Ising model on the three-layer bcc(100) film, with J₁, J₂, J₂′ and J₃

The infinite three-layer bcc(100) film consists of the integer points (x, y, z) with x ≡ y ≡ z mod 2 and z = 0, 2 (type A) or 1 (type B), with metric R² = x² + y² + z². Each site has a spin σ = ±1, and H = Σ J σᵢσⱼ, counting each pair once, with couplings labelled by symmetry class.

class | R² | example | pairs per site
1 | 3 | (0,0,0) to (1,1,1), A–B | 8/3
2 | 4 | (0,0,0) to (2,0,0), A–A, Δz = 0 | 4/3
2′ | 4 | (−1,1,1) to (1,1,1), B–B | 2/3
3 | 8 | (0,0,0) to (2,0,2), A–A, Δz = ±2 | 4/3

Bound the ground-state energy per site, E₀, for (J₁, J₂, J₂′, J₃) = (6, 5, 6, −2), (5, −5, 5, 4) and (3, −1, 1, 1).

With spatial averages C = ⟨σᵢσⱼ⟩, the energy per site is E = (8/3)J₁C₁ + (4/3)J₂C₂ + (2/3)J₂′C₂′ + (4/3)J₃C₃. An inequality that holds in every state of a small cluster can be averaged over all the cluster's symmetry images. That makes it a linear constraint on these moments in any configuration, periodic or not. Below, a, b, c, … are the values on a cluster's sites, in order, and brackets give the classes of their pairs. Each step adds a constraint that the last optimum violates, and minimizes E again. The steps were picked from a wider search, with the final certificate known.

For (6, 5, 6, −2), E = 16C₁ + (20/3)C₂ + 4C₂′ − (8/3)C₃. Term by term, E ≥ −88/3 at the moments (C₁, C₂, C₂′, C₃) = (−1, −1, −1, 1).
On the triangle a (0,0,0), b (2,0,0), c (1,1,1) [ac, bc in class 1; ab in 2], ⟨(a+b+c)²⟩ = 3 + 4C₁ + 2C₂ ≥ 1, as the sum is odd, so L₁ = 1 + 2C₁ + C₂ ≥ 0. It was −2 at the last optimum; now linear programming gives E ≥ −16 at (−1, 1, −1, 1).
On the triangle a (0,0,0), b (−1,1,1), c (1,1,1) [ab, ac in 1; bc in 2′], (a+b+c)² ≥ 1 gives L₂ = 1 + 2C₁ + C₂′ ≥ 0. It was −2; now E ≥ −40/3 at (0, −1, −1, 1).
The certificate is E + 40/3 = (20/3)L₁ + (4/3)L₂ + (8/3)(1 + C₂′) + (8/3)(1 − C₃), in which no term is negative. From above, a search of periodic cells suggests σ = −1 only where x + y + z ≡ 0, 1 mod 4 (6-site cell). Per cell 8 of 16, 8 of 8, 4 of 4 and 0 of 8 pairs are antiparallel, which matches the optimum, so E₀ = −40/3.
Relative to the ordering energy (a uniformly random configuration’s energy minus this one’s), 40/3, the gap went 120%, 20%, 0, and dropping one constraint reopens it to 60% (L₁) or 20% (L₂). The simpler choice of σ = +1 on type A and σ = −1 on type B has moments (−1, 1, 1, 1), so the certificate's nonzero term is 1 + C₂′ = 2, and it lies (8/3)·2 = 16/3 above the lower bound.

For (5, −5, 5, 4), E = (40/3)C₁ − (20/3)C₂ + (10/3)C₂′ + (16/3)C₃. With L₁ and L₂, E ≥ −22 at (−1, 1, 1, −1).
On (0,0,0), (1,1,1), (2,0,2) [ab, bc in 1; ac in 3], (a+b+c)² ≥ 1 gives L₃ = 1 + 2C₁ + C₃ ≥ 0. It was −2; now E ≥ −46/3 at (0, 1, −1, −1).
The certificate is E + 46/3 = (10/3)L₂ + (10/3)L₃ + (20/3)(1 − C₂) + 2(1 + C₃). Take σ = −1 only where 2x + 2y + z ≡ 0, 1, 4 mod 8 (6-site cell). Per cell 8 of 16, 0 of 8, 4 of 4 and 8 of 8 pairs are antiparallel, which matches the optimum, so E₀ = −46/3.
Relative to the ordering energy, 46/3, the gap went 43%, 0, and dropping one constraint reopens it to 17% (L₂) or 43% (L₃). For general couplings the multipliers are 2J₂′/3 on L₂, (4J₁ − 2J₂′)/3 on L₃, −4J₂/3 on (1 − C₂) and (2J₂′ + 4J₃ − 4J₁)/3 on (1 + C₃). Varying J₂′ alone, the proof holds for 2 ≤ J₂′ ≤ 10. Below 2 the structure is beaten by σ = +1 on type A and σ = −1 on type B, with moments (−1, 1, 1, 1).

For (3, −1, 1, 1), E = 8C₁ − (4/3)C₂ + (2/3)C₂′ + (4/3)C₃. With L₁ to L₃, E ≥ −22/3 at (−1, 1, 1, 1).
The certificate is E + 22/3 = (2/3)L₂ + (4/3)L₃ + 4(1 + C₁) + (4/3)(1 − C₂). Take σ = +1 on type A and σ = −1 on type B. Per cell 8 of 8, 0 of 4, 0 of 2 and 0 of 4 pairs are antiparallel, which matches the optimum, so E₀ = −22/3.
Relative to the ordering energy, 22/3, dropping one constraint reopens the gap to 18% (L₂) or 36% (L₃). For general couplings the multipliers are 2J₂′/3 on L₂, 4J₃/3 on L₃, (8J₁ − 4J₂′ − 8J₃)/3 on (1 + C₁) and −4J₂/3 on (1 − C₂). Varying J₂ alone, the proof holds for J₂ ≤ 0.

The searches whose results were kept took 0.8 s.